C–H stretches of fluoromethanol with 2 quanta

In fluoromethanol (SMILES OCF), with the dihedral F–C–O–H near 70°, take 2 C–H bonds that share their C atom, namely those of the CH₂ group, and no other motion. With Δrᵢ a bond's extension and Morse parameters a = (1.94, 1.98) Å⁻¹, let xᵢ = aᵢΔrᵢ ∈ ℝ, pᵢ = −i∂/∂xᵢ and yᵢ = 1 − exp(−xᵢ). Masses, angles and B3LYP/def2-SVP force constants, rounded, give in cm⁻¹

H = 68.2p₁² + 71.1p₂² − 3.72p₁p₂ + 35300y₁² + 32100y₂² + 680y₁y₂.

With eigenvalues E₀ ≤ E₁ ≤ … counted by multiplicity, enclose the cluster E₃ to E₅, in which the bonds share 2 quanta. All claims are about this model, not about experiment.

Bounds, including derived ones and the highest Ritz value, are rounded outwards (lower ones down, upper ones up), and the fraction paid for each cross term is rounded up. Percentages come from the printed numbers.

Uncoupled, the Morse levels are 3103.198(v + ½) − 68.2(v + ½)² for bond 1 and 3021.463(v + ½) − 71.1(v + ½)² for bond 2. In products of those states the cluster's diagonal energies are 8826.5 for |20⟩; 8876.7 for |11⟩; 8645.6 for |02⟩. Moving one quantum gives elements such as ⟨20|H|11⟩ = −32.3 and ⟨11|H|02⟩ = −32.2; for harmonic bonds 1 and 2 with a single quantum it would be −1.86·21.99 + 340/21.99 = −25.4, where 21.99 is the geometric mean of √(35300/68.2) and √(32100/71.1). The eigenvalues of this block are the usual local-mode estimate, and are not bounds.

To count levels, pay for each cross term out of its two squares (2|ab| ≤ a² + b²). That leaves 0.973 of the pᵢ² terms and 0.989 of the yᵢ² terms, so H is at least a sum of Morse oscillators with levels 3044.136(v + ½) − 66.3586(v + ½)² for bond 1 and 2963.957(v + ½) − 69.1803(v + ½)² for bond 2. It gives E₃ ≥ 8482.9, which is 157 too low. But it has just 6 states with at most 2 quanta, and the lowest of the others, |03⟩, proves E₆ ≥ 11031.8.

That is 2136 above the highest Ritz value in those 6 products, 8896.23, so Temple's inequality, with that Ritz vector's variance, gives E₅ ≥ 8891.29. For the other levels it would divide by spacings inside the cluster. Lehmann's method needs only the outer gap: if (H − λ)(H − 11031.8) is negative on a j-dimensional space, then E_(6−j) > λ. The table gives the distance between Lehmann's and Ritz's bounds before rounding, for three levels and for the widest in the cluster, which is also given relative to the cluster's spread of 255.

quanta in the basis | functions | E₀ | E₃ | E₅ | widest | widest/spread | time
≤ 2 | 6 | 0.035 | 3.6 | 4.9 | 4.9 | 1.9% | 20 ms
≤ 4 | 15 | 0.00027 | 0.56 | 0.45 | 0.72 | 0.28% | 20 ms
≤ 6 | 28 | 5.0×10⁻⁶ | 0.0098 | 0.0078 | 0.010 | 0.0039% | 30 ms
≤ 8 | 45 | 2.5×10⁻⁷ | 0.00035 | 0.00026 | 0.00035 | 0.00014% | 40 ms

The best enclosures are 3027.35089 ≤ E₀ ≤ 3027.35091 and the following. The last column is the Ritz state's weight on products with all quanta in one bond, uncertified.

level | enclosure | block's eigenvalue | which is | weight
E₃ | [8639.53982, 8639.54018] | 8641.01 | too high | 0.98
E₄ | [8810.43033, 8810.43064] | 8811.94 | too high | 0.83
E₅ | [8894.37332, 8894.37359] | 8895.83 | too high | 0.19

The same calculation encloses the lower clusters. The lowest 2 levels of a cluster span [99.557, 99.558] with 1 quantum and [170.89, 170.90] with 2. So for these C–H bonds the span provably grows from 1 to 2 quanta.

Gaps and ratios use the printed bounds unless stated. Intermediate decimals and uncertified values are each rounded from full precision.